Ground-state phase diagram of the Ising model on the rhombohedral lattice of chains

The infinite rhombohedral lattice of chains consists of the integer points (x, y, z) with x − y ≡ z mod 3, with metric R² = 10x² + 10xy + 10y² + z². Each site has a spin σ = ±1, and H = Σ J σᵢσⱼ, counting each pair once, with couplings labelled by symmetry class.

class | R² | example | pairs per site
1 | 9 | (0,0,0) to (0,0,3) | 1
2 | 11 | (0,0,0) to (1,0,1) | 3
3 | 14 | (0,0,0) to (0,1,2) | 3
7 | 36 | (0,0,0) to (0,0,6) | 1

Bound the ground-state energy per site, E₀, for all real J₁, J₂, J₃ and J₇.

With spatial averages C = ⟨σᵢσⱼ⟩, the energy per site is E = J₁C₁ + 3J₂C₂ + 3J₃C₃ + J₇C₇. An inequality that holds in every state of a small cluster can be averaged over all the cluster's symmetry images. That makes it a linear constraint on these moments in any configuration, periodic or not. Below, a, b, c, … are the values on a cluster's sites, in order, and brackets give the classes of their pairs.

On the straight row a (0,0,−3), b (0,0,0), c (0,0,3) [ab, bc in class 1; ac in 7], ⟨(a−b+c)²⟩ = 3 − 4C₁ + 2C₇ ≥ 1, as the sum is odd, so L₁ = 1 − 2C₁ + C₇ ≥ 0.
On the triangle a (0,0,0), b (1,0,1), c (0,0,3) [ac in 1; ab in 2; bc in 3], (a+b−c)² ≥ 1 gives L₂ = 1 − C₁ + C₂ − C₃ ≥ 0.
On (0,0,0), (1,0,1), (0,1,2) [ab, bc in 2; ac in 3], (a−b+c)² ≥ 1 gives L₃ = 1 − 2C₂ + C₃ ≥ 0.
On the sites of L₃, (a+b+c)² ≥ 1 gives L₄ = 1 + 2C₂ + C₃ ≥ 0.
On the sites of L₂, (a−b+c)² ≥ 1 gives L₅ = 1 + C₁ − C₂ − C₃ ≥ 0.
On the sites of L₁, (a+b+c)² ≥ 1 gives L₆ = 1 + 2C₁ + C₇ ≥ 0.
On the tetrahedron a (1,0,−2), b (0,0,0), c (0,1,2), d (1,0,4) [ab, bc, cd in 3; da in 7], one of a = b, b = c, c = d, d ≠ a must fail. Their failure rates obey 3(1 − C₃)/2 + (1 + C₇)/2 ≥ 1, or L₇ = 2 − 3C₃ + C₇ ≥ 0.
On the tetrahedron a (1,0,−2), b (1,0,4), c (0,1,2), d (0,0,0) [bc, cd, da in 3; ab in 7], one of a = b, b ≠ c, c ≠ d, d ≠ a must fail. Their failure rates obey (1 − C₇)/2 + 3(1 + C₃)/2 ≥ 1, or L₈ = 2 + 3C₃ − C₇ ≥ 0.
On (0,0,0), (0,1,2), (0,0,6) [ab in 3; bc in a further class 4, with R² = 26; ac in 7], (a+b−c)² ≥ 1 gives 1 + C₃ − C₇ − C₄ ≥ 0. On a (0,1,−1), b (0,0,0), c (1,0,1), d (0,1,2), e (0,0,3) [ad, be in 1; ab, bc, cd, de in 2; ac, bd, ce in 3; ae in 4], ⟨(a−b+c−d+e)²⟩ = 5 − 4C₁ − 8C₂ + 6C₃ + 2C₄ ≥ 1, so 2 − 2C₁ − 4C₂ + 3C₃ + C₄ ≥ 0. Adding these two cancels C₄ and leaves L₉ = 3 − 2C₁ − 4C₂ + 4C₃ − C₇ ≥ 0.
On (0,0,0), (0,1,2), (0,0,6) [ab in 3; bc in 4; ac in 7], (a+b−c)² ≥ 1 gives 1 + C₃ − C₇ − C₄ ≥ 0. On a (0,1,−1), b (0,0,0), c (1,0,1), d (0,1,2), e (0,0,3) [ad, be in 1; ab, bc, cd, de in 2; ac, bd, ce in 3; ae in 4], ⟨(a+b+c+d+e)²⟩ = 5 + 4C₁ + 8C₂ + 6C₃ + 2C₄ ≥ 1, so 2 + 2C₁ + 4C₂ + 3C₃ + C₄ ≥ 0. Adding these two cancels C₄ and leaves L₁₀ = 3 + 2C₁ + 4C₂ + 4C₃ − C₇ ≥ 0.

These, with the obvious 1 − C₇ ≥ 0, enclose a polytope with 9 vertices. As E is linear, its least value at a vertex bounds E₀ from below.

vertex | k with Lₖ = 0 | C₁ | C₂ | C₃ | C₇ | E
I | 1, 2, 3, 5, 7, 9 | 1 | 1 | 1 | 1 | J₁ + 3J₂ + 3J₃ + J₇
II | 1, 2, 4, 8, 9 | 1 | −1/3 | −1/3 | 1 | J₁ − J₂ − J₃ + J₇
III | 3, 5, 6, 8, 10 | −1 | 1/3 | −1/3 | 1 | J₂ + J₇ − J₁ − J₃
IV | 2, 4, 5, 6, 7, 10 | −1 | −1 | 1 | 1 | 3J₃ + J₇ − J₁ − 3J₂
V | 1, 3, 5, 6, 7 | 0 | 2/3 | 1/3 | −1 | 2J₂ + J₃ − J₇
VI | 1, 3, 4, 6, 8, 9, 10 | 0 | 0 | −1 | −1 | −3J₃ − J₇
VII | 1, 2, 4, 6, 7 | 0 | −2/3 | 1/3 | −1 | J₃ − 2J₂ − J₇
VIII | 4, 8, 10 | 1/3 | −1/3 | −1/3 | 1 | (J₁ − 3J₂ − 3J₃ + 3J₇)/3
IX | 3, 8, 9 | −1/3 | 1/3 | −1/3 | 1 | (3J₂ + 3J₇ − J₁ − 3J₃)/3

Periodic structures realize these:
I: σ = +1 everywhere.
II: σ = −1 only where y ≡ 0 mod 2 (2-site cell).
III: σ = −1 only where x + z ≡ 0 mod 2 (2-site cell).
IV: σ = −1 only where z ≡ 0 mod 2 (2-site cell).
V: σ = −1 only where x + 2y − z ≡ 0, 1 mod 4 (4-site cell).
VI: σ = −1 only where z ≡ 0, 1 mod 4 (4-site cell).
VII: σ = −1 only where x + 2y + z ≡ 0, 1 mod 4 (4-site cell).
VIII: σ = −1 only where z ≡ 0, 1, 3 mod 6 (6-site cell).
IX: σ = +1 only where z ≡ 0, 1 mod 6 (6-site cell).

As all 9 are realized, the bound is always exact. A realized vertex is a ground state wherever no adjacent vertex (in brackets) is lower, for example:
VII: J₁ + 5J₂ + 2J₃ + 2J₇ ≥ 0 (I), J₁ + J₂ + 2J₇ ≥ 2J₃ (II), 2J₃ + 2J₇ ≥ J₁ + J₂ (IV), J₂ ≥ 0 (V), J₂ ≥ 2J₃ (VI).
VIII: J₁ ≥ 0 (II), 3J₂ ≥ 2J₁ (III), 6J₃ ≥ 2J₁ + 3J₂ (IV), 3J₂ ≥ J₁ + 6J₃ + 6J₇ (VI).
IX: 2J₁ + 3J₂ + 6J₃ ≥ 0 (I), 2J₁ ≥ 3J₂ (II), J₁ ≤ 0 (III), J₁ ≥ 3J₂ + 6J₃ + 6J₇ (VI).

The last table starts from the box in which each moment has its own range, and admits the Lₖ by cluster size. It counts the region's vertices and those that a structure realizes. The searches whose results were kept took 0.8 s.

inequalities | vertices | realized | relative volume
none | 16 | 2 | 8.53
up to 3 sites | 10 | 7 | 1.30
up to 4 sites | 9 | 7 | 1.11
up to 5 sites | 9 | 9 | 1.00